One electron on the bare nuclei of C₂H₆N₂ (SMILES NC1CN1)

The 10 nuclei of C₂H₆N₂ are fixed by this idealized Z-matrix, in bohr and degrees:
N1
C2 N1 2.75
C3 C2 2.85 N1 121
N4 C3 2.75 C2 58 N1 95
H5 N1 1.95 C2 110 C3 100
H6 N1 1.95 C2 110 C3 −145
H7 C2 2.05 N1 117 H5 −60
H8 C3 2.05 C2 118 N4 105
H9 C3 2.05 C2 119 N4 −105
H10 N4 1.95 C2 108 C3 105
One nonrelativistic electron in ℝ³ has H = −½Δ − Σ Zᵢ/rᵢ in atomic units. We enclose the deepest levels of this ion, C₂H₆N₂³¹⁺.

Bounds are rounded outwards (lower ones down, upper ones up). Percentages come from the printed numbers.

Near a nucleus Z, the other 9 attract by Φ + U₁ + U₂ + …, where the multipole Uₗ has the angular mean square (Mₗrˡ)²/(2l+1), so M₁ is the field. Its 1s level should be near e = −Z²/2 − Φ. Distances are shown rounded, but all sums use them unrounded.
N1: Φ = 6/2.75 + 6/4.87 + 7/4.45 + 2×1/1.95 + 1/4.11 + 1/6.65 + 1/5.30 + 1/4.30 ≈ 6.824, so e ≈ −31.324. The fields, 0.79 from C2, 0.35 from N4, 0.26 from H5, 0.26 from H6 and 5 more, combine to M₁ = 1.25; M₂ = 0.340 and M₃ = 0.197.
C2: Φ = 7/2.75 + 6/2.85 + 7/2.72 + 2×1/3.88 + 1/2.05 + 1/4.22 + 1/4.24 + 1/3.80 ≈ 8.967, so e ≈ −26.967. The fields, 0.95 from N4, 0.93 from N1, 0.74 from C3, 0.24 from H7 and 5 more, combine to M₁ = 1.21; M₂ = 0.422 and M₃ = 0.272.
C3: Φ = 7/4.87 + 6/2.85 + 7/2.75 + 1/5.89 + 1/6.37 + 1/4.24 + 2×1/2.05 + 1/3.90 ≈ 7.881, so e ≈ −25.881. The fields, 0.93 from N4, 0.74 from C2, 0.29 from N1, 0.24 from H8 and 5 more, combine to M₁ = 1.56; M₂ = 0.402 and M₃ = 0.210.
N4: Φ = 7/4.45 + 6/2.72 + 6/2.75 + 1/6.13 + 1/5.19 + 1/4.07 + 1/4.09 + 1/4.10 + 1/1.95 ≈ 7.565, so e ≈ −32.065. The fields, 0.81 from C2, 0.79 from C3, 0.35 from N1, 0.26 from H10 and 5 more, combine to M₁ = 1.69; M₂ = 0.335 and M₃ = 0.170.

Cutting space into disjoint balls and their exterior, with Neumann conditions, lowers every level. For a nucleus alone in a ball of radius d, the slopes of hydrogen's regular s and p solutions at Zd give floors, in units of Z²: N (d = 0.8) has its first two levels above −0.503×49 and −0.181×49; C (d = 0.9) has its first two levels above −0.504×36 and −0.183×36; H (d = 0.6) has no level under −2.557. In C2's ball the others attract by at most Σ Z/(distance − 0.9) ≈ 7/1.85 + 6/1.95 + 7/1.82 + 2×1/2.98 + 1/1.15 + 1/3.32 + 1/3.34 + 1/2.90, which rounds up to 13.3. The exterior's potential is harmonic, so it is lowest on some ball's surface. For each ball, here are that attraction, the floors under its first two levels, and the floor under the potential on its surface.
ball | others | first | second | surface
N1 | 9.2 | −33.9 | −18.1 | −18.0
C2 | 13.3 | −31.5 | −19.9 | −20.0
C3 | 11.4 | −29.6 | −18.0 | −18.1
N4 | 10.4 | −35.1 | −19.3 | −19.2
H10 (the worst H) | 11.9 | −14.5 | – | −13.6
So at most 4 levels lie under ρ = −20, set by C2's surface, and the ground energy is at least −35.1, against −512 for the united atom.

With that count, Temple's lower bound lies about σ²/(−20 − e) under the energy of a trial function with variance σ². A plain 1s has σ² ≈ M₁²/Z² + 9M₂²/2Z⁴ + 45M₃²/Z⁶. The factor 1 + Σ Uₗ(1/(lZ²) + r/((l+1)Z)), over l ≤ L, cancels those multipoles and gains about 9M₁²/4Z⁴ + 15M₂²/2Z⁶ + 525M₃²/8Z⁸.
N1: σ² ≈ 1.25²/49 + 0.340²/534 + 0.197²/2614 ≈ 0.032, and with every remainder bounded it is at most 0.033, costing 0.033/11.3 = 0.0029. Polarizing gains 0.0015 + 7.4×10⁻⁶ + 4.4×10⁻⁷, and leaves σ² ≤ 0.00033, 4.0×10⁻⁵, 2.1×10⁻⁵ for L = 1, 2, 3.
C2: σ² ≈ 1.21²/36 + 0.422²/288 + 0.272²/1037 ≈ 0.041, and with every remainder bounded it is at most 0.042, costing 0.042/6.97 = 0.0060. Polarizing gains 0.0025 + 2.9×10⁻⁵ + 2.9×10⁻⁶, and leaves σ² ≤ 0.00084, 0.00016, 6.7×10⁻⁵ for L = 1, 2, 3.
C3: σ² ≈ 1.56²/36 + 0.402²/288 + 0.210²/1037 ≈ 0.068, and with every remainder bounded it is at most 0.069, costing 0.069/5.88 = 0.012. Polarizing gains 0.0042 + 2.6×10⁻⁵ + 1.7×10⁻⁶, and leaves σ² ≤ 0.0012, 0.00024, 0.00018 for L = 1, 2, 3.
N4: σ² ≈ 1.69²/49 + 0.335²/534 + 0.170²/2614 ≈ 0.059, and with every remainder bounded it is at most 0.059, costing 0.059/12.1 = 0.0049. Polarizing gains 0.0027 + 7.2×10⁻⁶ + 3.3×10⁻⁷, and leaves σ² ≤ 0.00040, 7.3×10⁻⁵, 5.9×10⁻⁵ for L = 1, 2, 3.

Lehmann's method treats the 4 functions together: if (H−λ)(H−ρ) is negative on the span of m of them, m levels lie between λ and ρ. Terms between sites are bounded by Cauchy–Schwarz. This and Ritz's upper bounds take 0.4 s of interval arithmetic. The table has each level's enclosure without polarization, its widths before rounding as L grows, and the best enclosure.
level | near | L=0 | widths at L=1, 2, 3 | best | width/Φ
1 | N4 | [−32.0696, −32.0646] | 3×10⁻⁵, 5×10⁻⁶, 4×10⁻⁶ | [−32.067337, −32.067332] | 7×10⁻⁵%
2 | N1 | [−31.3274, −31.3244] | 3×10⁻⁵, 3×10⁻⁶, 2×10⁻⁶ | [−31.325965, −31.325962] | 4×10⁻⁵%
3 | C2 | [−26.9731, −26.9670] | 0.0001, 2×10⁻⁵, 9×10⁻⁶ | [−26.969661, −26.969651] | 0.0001%
4 | C3 | [−25.894, −25.881] | 0.0002, 4×10⁻⁵, 3×10⁻⁵ | [−25.88563, −25.88560] | 0.0004%

The N levels spread over at least 0.741, from N4 up to N1. The C levels spread over at least 1.08, from C2 up to C3. To more digits C3's e is in [−25.8813133, −25.8813132], so level 4 lies between 0.00428 and 0.00432 below it. The balls' −35.1 was 9.5% too low.